Three spin-½ fermions in a harmonic trap with a dimple, in one dimension

Three spin-½ fermions (ħ = m = 1) move in the continuum on the whole line, in the potential v(x) = 0.5x² − 2 exp(−(x − 0.25)²/0.25). They have the Gaussian repulsion w(r) = exp(−r²). E is the lowest doublet, and E′ the lowest quartet.

Bounds, including those on v, orbital energies and Onsager's cost, are rounded outwards (lower ones down, upper ones up). Tabulated gaps and the percentage recovered come from the printed numbers.

Cutting the line at ±5 with Neumann conditions can only lower E, and v ≥ 12.499 outside. With one, two or three particles out there, their repulsion dropped and the rest bounded as below, the energy is at least −0.376 + 12.499 = 12.123, −0.527 + 2 × 12.499 = 24.471 or 3 × 12.499 = 37.497. So a lower bound for |x| < 5 holds on the whole line, up to 12.123.

Inside the cuts, orbitals 1 to 6 have energies of at least −0.527, 1.263, 2.259, 3.302, 4.321, 5.336. Dropping w gives E ≥ −2 × 0.527 + 1.263 = 0.209.

Onsager: w is positive definite, so the three particles with countercharges 0.7, 1 and 1 at −1, 0 and 0.75 have energy ≥ 0, self-terms included. In place of their repulsion, v gains 0.7w(|x + 1|) + w(|x|) + w(|x − 0.75|), at a cost of ½(3 + 0.7² + 1² + 1²)w(0) + w(0.75) + 0.7w(1) + 0.7w(1.75) ≤ 3.606. The new levels inside the cuts give E ≥ 2 × 1.122 + 2.316 − 3.606 = 0.954, recovering 58% of w's effect (about 1.28).

A preliminary trial state gives E ≤ 1.5. Bazley's inequality w ≥ P[P(w + c)⁻¹P]⁻¹P − c holds for any projection P and shift c > 0. If P keeps the orbital products with energy under the cutoff 1.5 + 3c, all others stay at or above 1.5, and a finite matrix gives the bound. Projected singly, the pairs in the orbitals (1,1,2), even or odd under exchange, would trade means for harmonic means:
pair | number | ⟨w⟩ | 1/⟨1/(w + 0.15)⟩ − 0.15
(1,1) even | 1 | 0.703 | 0.534
(1,2) odd | 1.5 | 0.412 − 0.135 ≈ 0.277 | 0.152
(1,2) even | 0.5 | 0.412 + 0.135 ≈ 0.547 | 0.319
First order is about 0.209 + 0.703 + 1.5 × 0.277 + 0.5 × 0.547 ≈ 1.601. The cutoff 1.95 keeps two doublets and gives 1.139. The best trial state's main configurations in the first eight orbitals have these uncertified weights.
orbitals | energy | in that matrix's lowest state | in the best trial state
(1,1,2) | −2 × 0.527 + 1.263 = 0.209 | 0.9928 | 0.9492
(1,1,4) | −2 × 0.527 + 3.302 = 2.248 | left out | 0.0218
(1,2,3) | −0.527 + 1.263 + 2.259 = 2.995 | left out | 0.0142
(1,1,3) | −2 × 0.527 + 2.259 = 1.205 | 0.0072 | 0.0125
(1,2,5) | −0.527 + 1.263 + 4.321 = 5.057 | left out | 0.0006
(1,1,6) | −2 × 0.527 + 5.336 = 4.282 | left out | 0.0005
all others | – | under 0.0005 | 0.0012

Rayleigh–Ritz with walls at ±5 gives upper bounds, and gaps are relative to w's effect, 1.28.
c | cutoff | Neumann states | lower | upper | gap | time
0.15 | 1.95 | 2 | 1.13 | 1.59 | 36% | 40 ms
0.7 | 3.6 | 7 | 1.419 | 1.504 | 6.6% | 30 ms
1.5 | 6 | 19 | 1.480 | 1.497 | 1.3% | 40 ms
3 | 10.5 | 83 | 1.4921 | 1.4937 | 0.13% | 50 ms
5 | 16.5 | 286 | 1.493213 | 1.493302 | 0.0070% | 0.10 s
10 | 31.5 | 1518 | 1.4932768 | 1.4932793 | 0.00020% | 1.7 s
At the fixed cutoff 16.5, c = 0.25 gives 1.492229, c = 2.5 gives 1.493133, c = 5 gives 1.493213 and c = 5.5 gives only the omitted states' 16.5 − 3 × 5.5 = 0. Altogether 1.4932768 ≤ E ≤ 1.4932793. Even without w, the enclosures of the orbital energies would leave a gap of 1.8×10⁻⁶.

The same method encloses the other state.
state | bound without w (inside the cuts) | main orbitals and weight | lower | upper | minus E
lowest quartet | 2.995 | (1,2,3), 98% | 3.5847090 | 3.5847117 | [2.0914297, 2.0914349]

Other repulsions give:
w | E | E′ − E
0.1 exp(−r²) | [0.34803, 0.34804] | [2.71167, 2.71169]
0.25 exp(−r²) | [0.55111, 0.55112] | [2.60128, 2.60130]
0.5 exp(−r²) | [0.87872, 0.87873] | [2.42344, 2.42347]
1.5 exp(−r²) | [2.05519, 2.05530] | [1.79045, 1.79059]